Bottom of the lowest band, from local energies, in a tetragonal lattice with space group P4₂/mnm

A particle in the infinite continuum has H = −∇² + V, where

V = −0.2 C₁ − 0.4 C₂
C₁ = cos x cos z + cos y cos z
C₂ = sin x sin y cos z

The coordinates are the phases bᵢ·r of the cell's reciprocal basis, so ∇² = ∂x² + ∂y² + 0.25∂z², with energies in units of ħ²b₁²/2m. Reciprocal vectors G = (h, j, l) have integer entries, and |G|² = h² + j² + 0.25l². Bound the least energy E₀, which is measured from V's mean.

Bounds are rounded outwards (lower ones down, upper ones up). Percentages come from the printed numbers.

Term by term V ≥ −(0.2×2 + 0.4×1) = −0.8, and subdividing the cell proves V ≥ v = −0.501. To improve on E₀ ≥ −0.501, write H = (∇ + ∇S)†·(∇ + ∇S) + ε, with S real and periodic. Here ε = V + ∇²S − |∇S|² is the local energy of exp(−S). The first term is nonnegative and annihilates exp(−S), so min ε ≤ E₀ ≤ max ε (Barta).

Build S from C₁ and C₂. Each symmetrized wave C below has −∇²C = tC, so its coefficient in ∇Cᵢ·∇Cⱼ is that in CᵢCⱼ times (tᵢ + tⱼ − t)/2.

wave | t | size at most
C₁ | 1.25 | 2
C₂ | 2.25 | 1
C₃ = cos 2z | 1 | 1
C₄ = cos x cos y | 2 | 1
C₅ = cos x cos y cos 2z | 3 | 1
C₆ = cos 2x + cos 2y | 4 | 2
C₇ = sin 2x sin y + sin x sin 2y | 5 | 2
C₈ = cos 2x cos 2z + cos 2y cos 2z | 5 | 2
C₉ = sin 2x sin y cos 2z + sin x sin 2y cos 2z | 6 | 2
C₁₀ = cos 2x cos 2y | 8 | 1
C₁₁ = cos 2x cos 2y cos 2z | 9 | 1

C₁² = 1/2 + (1/2) C₃ + C₄ + C₅ + (1/4) C₆ + (1/4) C₈, so |∇C₁|² = 5/8 + (3/8) C₃ + (1/4) C₄ − (1/4) C₅ − (3/16) C₆ − (5/16) C₈
C₁C₂ = (1/4) C₇ + (1/4) C₉, so ∇C₁·∇C₂ = −(3/16) C₇ − (5/16) C₉
C₂² = 1/8 + (1/8) C₃ − (1/8) C₆ − (1/8) C₈ + (1/8) C₁₀ + (1/8) C₁₁, so |∇C₂|² = 9/32 + (7/32) C₃ − (1/32) C₆ + (1/32) C₈ − (7/32) C₁₀ − (9/32) C₁₁

For S = s₁C₁ + s₂C₂, ε has mean −0.625 s₁² − 0.28125 s₂², and its terms include C₁ times −0.2 − 1.25 s₁ and C₂ times −0.4 − 2.25 s₂.

The coefficients −0.16 and −8/45 would make ∇²S cancel V. Tuned for a term-by-term estimate, S = −0.16 C₁ − 0.18 C₂ gives
ε = −0.0251125 + 0.005 C₂ − 0.0166875 C₃ − 0.0064 C₄ + 0.0064 C₅ + 0.0058125 C₆ + 0.0108 C₇ + 0.0069875 C₈ + 0.018 C₉ + 0.0070875 C₁₀ + 0.0091125 C₁₁.
The waves add up to at most 0.13389 in size, so E₀ ≥ −0.1591.

Tuned for the true minimum, S = −0.15 C₁ − 0.17 C₂ gives
ε = −0.022190625 − 0.0125 C₁ − 0.0175 C₂ − 0.014759375 C₃ − 0.005625 C₄ + 0.005625 C₅ + 0.005121875 C₆ + 0.0095625 C₇ + 0.006128125 C₈ + 0.0159375 C₉ + 0.006321875 C₁₀ + 0.008128125 C₁₁.
Subdivision proves −0.0851 ≤ ε ≤ 0.027 everywhere.

Since min ε is concave in S, it can be maximized numerically, and then proved by subdivision. The listed waves join S in order of their terms' sizes in the last ε above. The shortfall is measured from the upper end of −0.0250352 ≤ E₀ ≤ −0.0250351, which Ritz's method and a Schur complement give in 698 fully symmetric functions (the ground state is positive, so it has that symmetry).

waves in S | rounded coefficients of C₁, C₂ | E₀ ≥ | relative shortfall | time
C₁ and C₂ | −0.14, −0.16 | −0.0823 | 229% | 29 ms
+ C₇, C₉ | −0.16, −0.18 | −0.0563 | 125% | 0.2 s
+ C₃, C₆, C₈ | −0.16, −0.18 | −0.0372 | 49% | 0.5 s
+ C₄, C₅, C₁₀, C₁₁ | −0.16, −0.18 | −0.0289 | 15% | 0.4 s
+ 11 more from the previous row's ε | −0.16, −0.18 | −0.02559 | 2.2% | 0.8 s
+ 22 more from the previous row's ε | −0.16, −0.18 | −0.025089 | 0.22% | 2.0 s

Add one wave to C₁ and C₂ and optimize again, for six of the nine others. C₃ with a rounded coefficient of −0.028 gives E₀ ≥ −0.0568 (removing 45% of the shortfall), C₆ with 0.0040 gives −0.0752 (12%), C₇ with 0.0043 gives −0.0578 (43%), C₈ with 0.0032 gives −0.0752 (12%) and C₉ with 0.0043 gives −0.0564 (45%). C₁₁ removes little or nothing.

Second-order perturbation theory gives −0.2²×(1/2)/1.25 − 0.4²×(1/8)/2.25 ≈ −0.02489, which is provably too high, by about 0.58% of |E₀|.